Bounds on the magnetization curve of the spin-1/2 Heisenberg antiferromagnet on a bond-depleted square lattice, J = (1, 1, 1, 1)

Spins 1/2 sit on an infinite square lattice with 2/9 of its bonds removed. Its 2D cell has nine sites (A, B1 to B4, C1 to C4), and C4(0,1) is C4 shifted by (0,1) cells. Each cell's 14 bonds form four symmetry classes:
class 1, J₁ = 1: B1–B2, B1–B4, B2–B3, B3–B4 (making squares)
class 2, J₂ = 1: C1–C4, C2–C3 (making dimers)
class 3, J₃ = 1: B1–C4(0,1), B2–C3, B3–C1, B4–C2(−1,0) (making dimers)
class 4, J₄ = 1: A–C1, A–C2, A–C3(0,−1), A–C4(1,0) (making four-arm stars)
H = Σ J Sᵢ·Sⱼ − h Σ Sᶻᵢ counts each bond once, with ħ = 1. Bound the ground-state energy per site e at every h ≥ 0, and the field h* at which all spins become polarized.

Decimal bounds and ranges are rounded outwards (lower ends down, upper ends up). Gaps and the trial energy's size come from the rounded bounds.

Let c₁, c₂, c₃, c₄ be the mean of ⟨S·S⟩ over each class, and m that of ⟨Sᶻ⟩, which by site letter is m = (1/9)m(A) + (4/9)m(B) + (4/9)m(C). Then e = (4/9)c₁ + (2/9)c₂ + (4/9)c₃ + (4/9)c₄ − hm. A piece with total spin T has Tᶻ ≤ T, so any rising line under its levels, plotted against T, is an operator inequality in Tᶻ. Averaged over the piece's symmetry copies, it holds for these means in any state. S₁, S₂, … are a piece's spins as listed, and a sum of spins shares its letter with its quantum number.

The bond B1–B2 has levels −3/4, 1/4 at T = 0, 1, so c₁ ≥ max[−3/4, 2m(B) − 3/4].
The bond C1–C4 likewise gives c₂ ≥ max[−3/4, 2m(C) − 3/4].
The bond B1–C4(0,1) likewise gives c₃ ≥ max[−3/4, m(B) + m(C) − 3/4].
The bond A–C1 likewise gives c₄ ≥ max[−3/4, m(A) + m(C) − 3/4].
(a) On the four-arm star {A, C1, C2, C3(0,−1), C4(1,0)}, K = S₂+S₃+S₄+S₅ and T = S₁+K give S₁·K = (1/2)T(T+1) − (1/2)K(K+1) − 3/8. Its lowest level for each T is −1, −3/2, 1 at T = 1/2, 3/2, 5/2, and Tᶻ averages to m(A) + 4m(C). So
  4c₄ ≥ max[−3/2, (5/2)m(A) + 10m(C) − 21/4].
(b) On the three-arm star {B1, B2, B4, C4(0,1)}, K = S₂+S₃+S₄ and T = S₁+K give S₁·K = (1/2)T(T+1) − (1/2)K(K+1) − 3/8. Its lowest level for each T is −3/4, −5/4, 3/4 at T = 0, 1, 2, and Tᶻ averages to 3m(B) + m(C). So
  2c₁ + c₃ ≥ max[−5/4, 6m(B) + 2m(C) − 13/4].
(c) The three-arm star {C1, A, B3, C4} has the levels of (b), and Tᶻ averages to m(A) + m(B) + 2m(C). So
  c₂ + c₃ + c₄ ≥ max[−5/4, 2m(A) + 2m(B) + 4m(C) − 13/4].
(d) On the square {B1, B3, B2, B4} (opposite corners first), K = S₁+S₂, L = S₃+S₄ and T = K+L give K·L = (1/2)T(T+1) − (1/2)L(L+1) − (1/2)K(K+1). Its lowest level for each T is −2, −1, 1 at T = 0, 1, 2, and Tᶻ averages to 4m(B). So
  4c₁ ≥ max[−2, 4m(B) − 2, 8m(B) − 3].

Minimizing e under these, with c₁ ≤ 1/4, c₂ ≤ 1/4, c₃ ≤ 1/4, c₄ ≤ 1/4, |m(A)| ≤ 1/2, |m(B)| ≤ 1/2 and |m(C)| ≤ 1/2, gives a broken line:
h | optimal c₁, c₂, c₃, c₄ | optimal m(A), m(B), m(C) | e ≥
0 to 16/9 | −25/64, −13/32, −15/32, −3/8 | 13/64, 7/64, 11/64 | −23/36 − (85/576)h
16/9 to 8/3 | −1/4, −1/2, −3/8, −3/8 | 1/4, 1/4, 1/8 | −5/9 − (7/36)h
8/3 to 3 | −1/4, 0, −1/8, −3/8 | 0, 1/4, 3/8 | −1/3 − (5/18)h
3 to 7/2 | 1/4, 0, 1/8, −3/8 | 0, 1/2, 3/8 | −(7/18)h
above 7/2 | 1/4, 1/4, 1/4, 1/4 | 1/2, 1/2, 1/2 | 7/18 − (1/2)h
As e is concave in h, and its slope is at least −1/2, only the corners need proof, each by a positive combination of the inequalities:
  h = 0: e = (2/9)c₄ + (2/9)(2c₁ + c₃) + (2/9)(c₂ + c₃ + c₄) ≥ −1/12 − 5/18 − 5/18 = −23/36
  h = 16/9: e = (10/81)(c₂ − 2m(C)) + (28/81)(c₃ − m(B) − m(C)) + (16/81)(c₄ − m(A) − m(C)) + (4/27)c₄ + (8/81)(c₂ + c₃ + c₄) + (4/9)(c₁ − m(B)) ≥ −5/54 − 7/27 − 4/27 − 1/18 − 10/81 − 2/9 = −73/81
  h = 8/3: e = (8/27)(c₁ − 2m(B)) + (2/9)(c₂ − 2m(C)) + (4/9)(c₃ − m(B) − m(C)) + (8/27)(c₄ − m(A) − m(C)) + (4/27)c₄ + (4/27)(c₁ − m(B)) ≥ −2/9 − 1/6 − 1/3 − 2/9 − 1/18 − 2/27 = −29/27
  h = 3: e = (4/9)(c₁ − 2m(B)) + (2/9)(c₂ − 2m(C)) + (4/9)(c₃ − m(B) − m(C)) + (8/27)(c₄ − m(A) − m(C)) + (4/45)c₄ + (1/135)(8c₄ − 5m(A) − 20m(C)) ≥ −1/3 − 1/6 − 1/3 − 2/9 − 1/30 − 7/90 = −7/6
  h = 7/2: e = (2/9)(−m(B)) + (4/9)(c₁ − 2m(B)) + (2/9)(c₂ − 2m(C)) + (4/9)(c₃ − m(B) − m(C)) + (8/27)(c₄ − m(A) − m(C)) + (1/54)(8c₄ − 5m(A) − 20m(C)) ≥ −1/9 − 1/3 − 1/6 − 1/3 − 2/9 − 7/36 = −49/36

Trial states give upper bounds. In the cone state the spins have azimuth 0° at A, 0° at B1, 180° at B2, 0° at B3, 180° at B4, 180° at C1, 180° at C2, 0° at C3, 0° at C4, advancing by 180° and 180° per cell along the axes, and one polar angle θ. So e ≤ −(7/18) sin²θ + (7/18) cos²θ − (1/2)h cos θ, which is least at cos θ = (9/28)h, up to 1.
State 1 has all spins up: c₁ = 1/4, c₂ = 1/4, c₃ = 1/4, c₄ = 1/4 and m = 1/2, so e ≤ 7/18 − (1/2)h.

The pieces are added one at a time below. Gaps are relative to 0.388, the size of the trial energy at h = 0. The last column is what the inequalities allow once e is at most the trial energy, before that is rounded.
h | e ≥ from bonds | with (a) | with (b) | with (c) | with (d) | e ≤ | gap | m over its saturated value
0 | −1.167 | −1.000 | −0.778 | −0.639 | −0.639 | −0.388 (cone) | 65% | ≤ 0.52
0.5 | −1.167 | −1.021 | −0.806 | −0.723 | −0.713 | −0.408 (cone) | 79% | ≤ 0.61
1 | −1.167 | −1.042 | −0.864 | −0.807 | −0.787 | −0.469 (cone) | 82% | ≤ 0.70
1.5 | −1.167 | −1.063 | −0.930 | −0.891 | −0.861 | −0.569 (cone) | 75% | ≤ 0.80
2 | −1.167 | −1.084 | −0.995 | −0.975 | −0.945 | −0.710 (cone) | 61% | 0.07 to 0.87
2.5 | −1.167 | −1.105 | −1.060 | −1.059 | −1.042 | −0.891 (cone) | 39% | 0.20 to 0.94
3 | −1.223 | −1.167 | −1.167 | −1.167 | −1.167 | −1.112 (cone) | 14% | 0.34 to 1.00

Above h = 7/2 the lower bound equals the polarized state's energy, so h* ≤ 7/2. The cone is lower than that state up to h = 28/9. Small tilts εu, with u = 5, 2, −2, 2, −2, −3, −3, 3, 3 on A, B1, B2, B3, B4, C1, C2, C3, C4 and reversed with each step along the first or second axis, do better. As Σ(uᵢ − uⱼ)² is 64, 72, 100 and 256 by class, they change a cell's energy by ε²/2 times hΣSᵢuᵢ² − ΣJSᵢSⱼ(uᵢ − uⱼ)² = (77/2)h − 123, which is negative for h < 246/77. So 3.194 ≤ h* ≤ 3.500.